Bounds along a uniform stretch of Li₂He⁶⁺ (isosceles triangle with apex angle 120°)

Two electrons move in the continuum around fixed nuclei: Li(1) and Li(2) are each a distance R from He, at an angle of 120°. In atomic units Ĥ = h₁ + h₂ + 1/r₁₂ + 17.1961…/R, with h = −∇²/2 − 3/r_Li(1) − 2/r_He − 3/r_Li(2), and the last term of Ĥ is the Coulomb energy among the centres. The point group is C2v, with Li(1) at (0, 0.87, −0.13)R, He at (0, 0, 0.38)R and Li(2) at (0, −0.87, −0.13)R. Enclose the lowest singlet and triplet at R = 0.6, 1 and 1.5, and the two-electron levels between those sizes.

Bounds are rounded outwards (lower ones down, upper ones up), with a²L rounded down and the tangents' coefficients up. Gaps come from the printed numbers.

Certified lower bounds on the lowest few levels of h are:

R | 1a₁ | 1b₂ | 2a₁ | 3a₁ | 1b₁
0.6 | −12.208 | −9.298 | −6.317 | −4.836 | −5.741
1 | −8.934 | −8.066 | −6.095 | −4.493 | −4.633
1.5 | −7.148 | −7.004 | −5.657 | −3.806 | −3.754

The electrons' repulsion is positive, so filling those levels gives a lower bound, called bare. Bazley's bound restores part of the repulsion, by the Cauchy–Schwarz inequality 1/r₁₂ ≥ (Q r₁₂ Q)⁻¹ on a set Q of orbital pairs. Correlated Gaussians give the upper bound. If that lies below Bazley's bound ρ on the next level of the same symmetry (or a later one, if several are treated together), their residual, weighted by the inverse kinetic energy, gives a third lower bound (Temple and Lehmann). The lowest singlet has no node and so is totally symmetric, while for other spins the lower bounds are taken over every symmetry and Gaussians are tried in the likeliest. The leading configurations' weights are uncertified. These first tables omit the Coulomb energy among the centres, and give in brackets the gap to the upper bound as a share of the trial function's mean electron repulsion W.

R | lowest singlet found | W | bare | Bazley | ρ | best enclosure
0.6 | ¹A₁ (1a₁)² 98% | 1.627 | −24.416 | −22.772 (6.2%) | −17.322 | [−22.6713714, −22.6713561] (0.00094%)
1 | ¹A₁ (1a₁)² 93%, (1b₂)² 6% | 0.968 | −17.868 | −16.793 (4.0%) | −14.984 | [−16.7544649, −16.7544070] (0.0060%)
1.5 | ¹A₁ (1a₁)² 63%, (1b₂)² 36% | 0.441 | −14.296 | −13.747 (2.7%) | −12.744 | [−13.7352409, −13.7351936] (0.011%)

R | lowest triplet found | W | bare | Bazley | ρ | best enclosure
0.6 | ³B₂ 1a₁ 1b₂ over 99% | 1.075 | −21.506 | −20.425 (3.7%) | −15.193 | [−20.3857427, −20.3857269] (0.0015%)
1 | ³B₂ 1a₁ 1b₂ over 99% | 0.692 | −17.000 | −16.298 (1.6%) | −13.356 | [−16.2869528, −16.2869352] (0.0025%)
1.5 | ³B₂ 1a₁ 1b₂ over 99% | 0.421 | −14.152 | −13.727 (2.4%) | −12.024 | [−13.7167927, −13.7167740] (0.0044%)

R | triplet − singlet with Bazley's bounds | with the best
0.6 | [2.2463561, 2.3862731] | [2.2856134, 2.2856445]
1 | [0.4564070, 0.5060648] | [0.4674542, 0.4675297]
1.5 | [0.0081936, 0.0302260] | [0.0184009, 0.0184669]

Scaling lengths by R turns R²Ĥ into a kinetic energy plus R times a fixed potential, so for the total energy R²E is concave. At each size a, adding the centres' unrounded energy gives totals L ≤ E ≤ U. Chords of a²L bound R²E from below, and the trial function, of kinetic energy T, gives the tangent a²T + a(U − T)R from above. U is raised by 0.0001, which covers the rounding of T for R ≥ a/2.

a | singlet [L, U] | T | a²L | tangent | halfway to the next size
0.6 | [5.9888, 5.9890] | 9.3543 | 2.1559 | 3.3676 − 2.0191R | E(0.8) ∈ [2.02, 2.74]
1 | [0.4416, 0.4419] | 7.1946 | 0.4416 | 7.1946 − 6.7527R | E(1.25) ∈ [−1.50, −0.79]
1.5 | [−2.2712, −2.2709] | 8.3750 | −5.1102 | 18.8438 − 15.9688R | —

a | triplet [L, U] | T | a²L | tangent | halfway to the next size
0.6 | [8.2745, 8.2747] | 12.0846 | 2.9788 | 4.3505 − 2.2859R | E(0.8) ∈ [3.03, 3.92]
1 | [0.9091, 0.9094] | 8.9061 | 0.9091 | 8.9061 − 7.9967R | E(1.25) ∈ [−1.34, −0.69]
1.5 | [−2.2527, −2.2525] | 8.5825 | −5.0686 | 19.3107 − 16.2525R | —